Density-matrix bounds for HNCHNH as C–N1–H1 bends, (7e, 7o)

The model geometry is planar C2v, with these bond lengths in Å: each C–N 1.33; N1–H1, N2–H3 1.03; C–H2 1.09. Angles: N2–C–N1 129°, H1–N1–C 110°. Dihedral: N2–C–N1–H1 0°. From there the angle C–N1–H1 is set to θ = 90°, 105°, 120°, 135°, 150°, 165° and 180°, the two arms turning rigidly in the molecular plane. At each point H is the Coulomb Hamiltonian of 7 electrons in the 7 natural orbitals of a ²A″ CASSCF/cc-pVDZ solution, with 8 inner orbitals (8 a′) kept full. This finite model is defined by its integrals in double precision, and its lower bounds say nothing about the continuum.

Orbitals at 105° (Cs labels; main atomic weights):
1 (a′): σ(C–N1); N1 2p 52%, C 2p 23%
2 (a′): σ(N1–H1); N1 2p 56%, H1 1s 32%
3 (a″): π(C–N); C 2p 47%, N1 2p 33%
4 (a″): nonbonding π; N2 2p 60%, N1 2p 39%
5 (a″): π*(C–N); C 2p 52%, N1 2p 28%
6 (a′): σ*(N1–H1); H1 1s 54%, N1 2p 28%
7 (a′): σ*(C–N1); N1 2p 30%, C 2p 27%, C 2s 24%

E(θ) is H's lowest doublet eigenvalue, in millihartree (mEh) from −148.441 hartree. The correlation energy will mean its depth below Φ, the high-spin determinant of these orbitals with most weight in that state. How do the lower bounds hold up along this path, and what do they prove about its shape?

Energy bounds are rounded outwards (lower ones down, upper ones up). The gaps and percentages that follow come from the printed numbers.

⟨H⟩ is linear in the one- and two-electron density matrices (the moments), so its minimum under conditions that every state obeys is a lower bound, here certified in interval arithmetic. The minimizing moments are called the optimum. With annihilators a, occupations n = a†a and their total N, ⟨B†B⟩ ≥ 0 for any linear combination B of monomials aa (D), a†a† (Q) or a†a (G). For aaa (T1) or a†aa (T2), the three-electron terms cancel in ⟨B†B + BB†⟩ ≥ 0. With S_z = S = 1/2, the sum rules are ⟨X(N↑ − 4)⟩ = ⟨X(N↓ − 3)⟩ = ⟨XS₊⟩ = 0 for X = 1 or a†a.

Full CI gives the trial state Ψ (²A″), which is numerically exact, so the gaps below are the lower bounds' own slack.
θ | natural occupations | weight of Φ | correlation energy | E ≤
90° | 1.98 1.97 1.91 1.00 0.09 0.03 0.02 | 0.91 | 114 | −100.624
105° | 1.98 1.98 1.91 1.00 0.09 0.02 0.02 | 0.91 | 113 | −112.415
120° | 1.98 1.98 1.91 1.00 0.09 0.02 0.02 | 0.91 | 112 | −108.609
135° | 1.98 1.98 1.90 1.00 0.10 0.03 0.02 | 0.90 | 111 | −94.553
150° | 1.98 1.98 1.90 1.00 0.10 0.03 0.02 | 0.90 | 111 | −75.776
165° | 1.98 1.98 1.90 1.00 0.10 0.03 0.02 | 0.90 | 109 | −58.604
180° | 1.98 1.98 1.90 1.00 0.10 0.02 0.02 | 0.90 | 108 | −50.201

Lower bounds, with each gap as a share of the correlation energy:
θ | DQ | DQG | DQG+T1 | DQG+T1+T2
90° | −523 (371%) | −107.24 (5.8%) | −102.555 (1.7%) | −100.933 (0.27%)
105° | −520 (361%) | −119.21 (6.0%) | −114.240 (1.6%) | −112.700 (0.25%)
120° | −509 (357%) | −115.76 (6.4%) | −110.394 (1.6%) | −108.879 (0.24%)
135° | −492 (358%) | −102.17 (6.9%) | −96.354 (1.6%) | −94.816 (0.24%)
150° | −468 (353%) | −83.94 (7.4%) | −77.637 (1.7%) | −76.037 (0.24%)
165° | −435 (345%) | −67.47 (8.1%) | −60.556 (1.8%) | −58.861 (0.24%)
180° | −373 (299%) | −61.25 (10%) | −52.57 (2.2%) | −50.463 (0.24%)
mean seconds | 0.5 | 0.6 | 1.2 | 9.6

Next is the DQG optimum, uncertified. An eigenvalue is the least value of a condition's mean square over B with coefficients of norm 1 (– if above −10⁻⁵).
θ | DQG gap | largest difference from Ψ's occupations | T1 eigenvalue | T2 eigenvalue | gap closed by T1
90° | 6.616 | 0.0064 | −0.0053 | −0.0078 | 71%
105° | 6.795 | 0.0068 | −0.0050 | −0.0074 | 73%
120° | 7.151 | 0.0069 | −0.0048 | −0.0074 | 75%
135° | 7.617 | 0.0072 | −0.0052 | −0.0087 | 76%
150° | 8.164 | 0.0075 | −0.0057 | −0.0096 | 77%
165° | 8.866 | 0.0078 | −0.0060 | −0.010 | 78%
180° | 11.049 | 0.0076 | −0.0064 | −0.011 | 79%

At 105°, Ψ has the leading weights |2221000⟩ 0.907, |2211100⟩ 0.049, |2201200⟩ 0.016 (digits are occupations of that point's natural orbitals, in order). The DQG optimum violates T1, for example on orbitals 1 [σ(C–N1)], 2 [σ(N1–H1)], 4 [nonbonding π] and 6 [σ*(N1–H1)]. Take B₁ = a₆↓a₄↓a₁↓ and B₂ = a₆↓a₄↓a₂↓ (braces are anticommutators).
rounded mean of | Ψ | DQG
{B₁†, B₁} = n₁↓n₄↓n₆↓ + (1−n₁↓)(1−n₄↓)(1−n₆↓) = 1 − n₁↓ − n₄↓ − n₆↓ + n₁↓n₄↓ + n₁↓n₆↓ + n₄↓n₆↓ | 0.0070 | 0.0055
{B₂†, B₂} = n₂↓n₄↓n₆↓ + (1−n₂↓)(1−n₄↓)(1−n₆↓) | 0.0031 | 0.0010
{B₁†, B₂} = [n₄↓n₆↓ − (1−n₄↓)(1−n₆↓)]a†₁↓a₂↓ = −(1 − n₄↓ − n₆↓)a†₁↓a₂↓ | −0.0042 | −0.0053
In the last column the cross term's size exceeds the Cauchy–Schwarz limit √(0.0055×0.0010) = 0.0023. For B = B₁ + B₂, ⟨B†B + BB†⟩ = 0.0055 + 0.0010 − 2×0.0053 = −0.0041, against 0.0017 in Ψ. Alone, this 2×2 block gives E ≥ −119.10, closing 1.6% of the gap.

That optimum also violates T2, for example on orbitals 1 [σ(C–N1)], 2 [σ(N1–H1)], 4 [nonbonding π] and 7 [σ*(C–N1)]. Take B₁ = a†₄↓a₇↓a₂↓ and B₂ = a†₄↓a₇↓a₁↓.
rounded mean of | Ψ | DQG
{B₁†, B₁} = n₂↓(1−n₄↓)n₇↓ + (1−n₂↓)n₄↓(1−n₇↓) = n₄↓ − n₂↓n₄↓ + n₂↓n₇↓ − n₄↓n₇↓ | 0.0075 | 0.0057
{B₂†, B₂} = n₁↓(1−n₄↓)n₇↓ + (1−n₁↓)n₄↓(1−n₇↓) | 0.0038 | 0.0019
{B₁†, B₂} = [(1−n₄↓)n₇↓ − n₄↓(1−n₇↓)]a†₂↓a₁↓ = −(n₄↓ − n₇↓)a†₂↓a₁↓ | 0.0042 | 0.0057
In the last column the cross term's size exceeds the Cauchy–Schwarz limit √(0.0057×0.0019) = 0.0033. For B = B₁ − B₂, ⟨B†B + BB†⟩ = 0.0057 + 0.0019 − 2×0.0057 = −0.0038, against 0.0029 in Ψ. Alone, this 2×2 block gives E ≥ −119.14, closing 1.0% of the gap.

At 180°, where the DQG gap is largest in mEh, Ψ has the leading weights |2221000⟩ 0.902, |2211100⟩ 0.055, |2201200⟩ 0.017. The DQG optimum violates T1, for example on orbitals 1 [σ(C–N1, N1–H1)], 3 [π(C–N)], 4 [nonbonding π] and 5 [π*(C–N)]. Take B₁ = a₅↓a₃↓a₁↓ and B₂ = a₄↓a₃↓a₁↓.
rounded mean of | Ψ | DQG
{B₁†, B₁} = n₁↓n₃↓n₅↓ + (1−n₁↓)(1−n₃↓)(1−n₅↓) = 1 − n₁↓ − n₃↓ − n₅↓ + n₁↓n₃↓ + n₁↓n₅↓ + n₃↓n₅↓ | 0.0007 | 0.0001
{B₂†, B₂} = n₁↓n₃↓n₄↓ + (1−n₁↓)(1−n₃↓)(1−n₄↓) | 0.0006 | 0.0001
{B₁†, B₂} = [n₁↓n₃↓ − (1−n₁↓)(1−n₃↓)]a†₅↓a₄↓ = −(1 − n₁↓ − n₃↓)a†₅↓a₄↓ | 0.0000 | 0.0029
In the last column the cross term's size exceeds the Cauchy–Schwarz limit √(0.0001×0.0001) = 0.0001. For B = B₁ − B₂, ⟨B†B + BB†⟩ = 0.0001 + 0.0001 − 2×0.0029 = −0.0056, against 0.0013 in Ψ. Alone, this 2×2 block gives E ≥ −61.13, closing 1.1% of the gap.

That optimum also violates T2, for example on orbitals 2 [σ(C–N1, N1–H1)], 4 [nonbonding π], 5 [π*(C–N)] and 6 [σ*(C–N1, N1–H1)]. Take B₁ = a†₄↓a₆↑a₂↓ and B₂ = a†₅↓a₆↑a₂↓.
rounded mean of | Ψ | DQG
{B₁†, B₁} = n₂↓(1−n₄↓)n₆↑ + (1−n₂↓)n₄↓(1−n₆↑) = n₄↓ − n₂↓n₄↓ + n₂↓n₆↑ − n₄↓n₆↑ | 0.0060 | 0.0020
{B₂†, B₂} = n₂↓(1−n₅↓)n₆↑ + (1−n₂↓)n₅↓(1−n₆↑) | 0.0058 | 0.0017
{B₁†, B₂} = −[n₂↓n₆↑ − (1−n₂↓)(1−n₆↑)]a†₅↓a₄↓ = (1 − n₂↓ − n₆↑)a†₅↓a₄↓ | 0.0012 | 0.0044
In the last column the cross term's size exceeds the Cauchy–Schwarz limit √(0.0020×0.0017) = 0.0018. For B = B₁ − B₂, ⟨B†B + BB†⟩ = 0.0020 + 0.0017 − 2×0.0044 = −0.0051, against 0.0094 in Ψ. Alone, this 2×2 block gives E ≥ −61.21, closing 0.4% of the gap.

One point's lower bound and another's upper bound enclose E(180°) − E(105°), which the trial energies put at 62.214.
conditions | at least | at most | width over that
DQG | −61.25 − (−112.415) = 51.165 | −50.201 − (−119.21) = 69.009 | 29%
DQG+T1 | −52.57 − (−112.415) = 59.845 | −50.201 − (−114.240) = 64.039 | 6.7%
DQG+T1+T2 | −50.463 − (−112.415) = 61.952 | −50.201 − (−112.700) = 62.499 | 0.88%
DQG+T1 proves that 105° is the lowest of these points in this orbital space, whereas DQG cannot rule out 120°.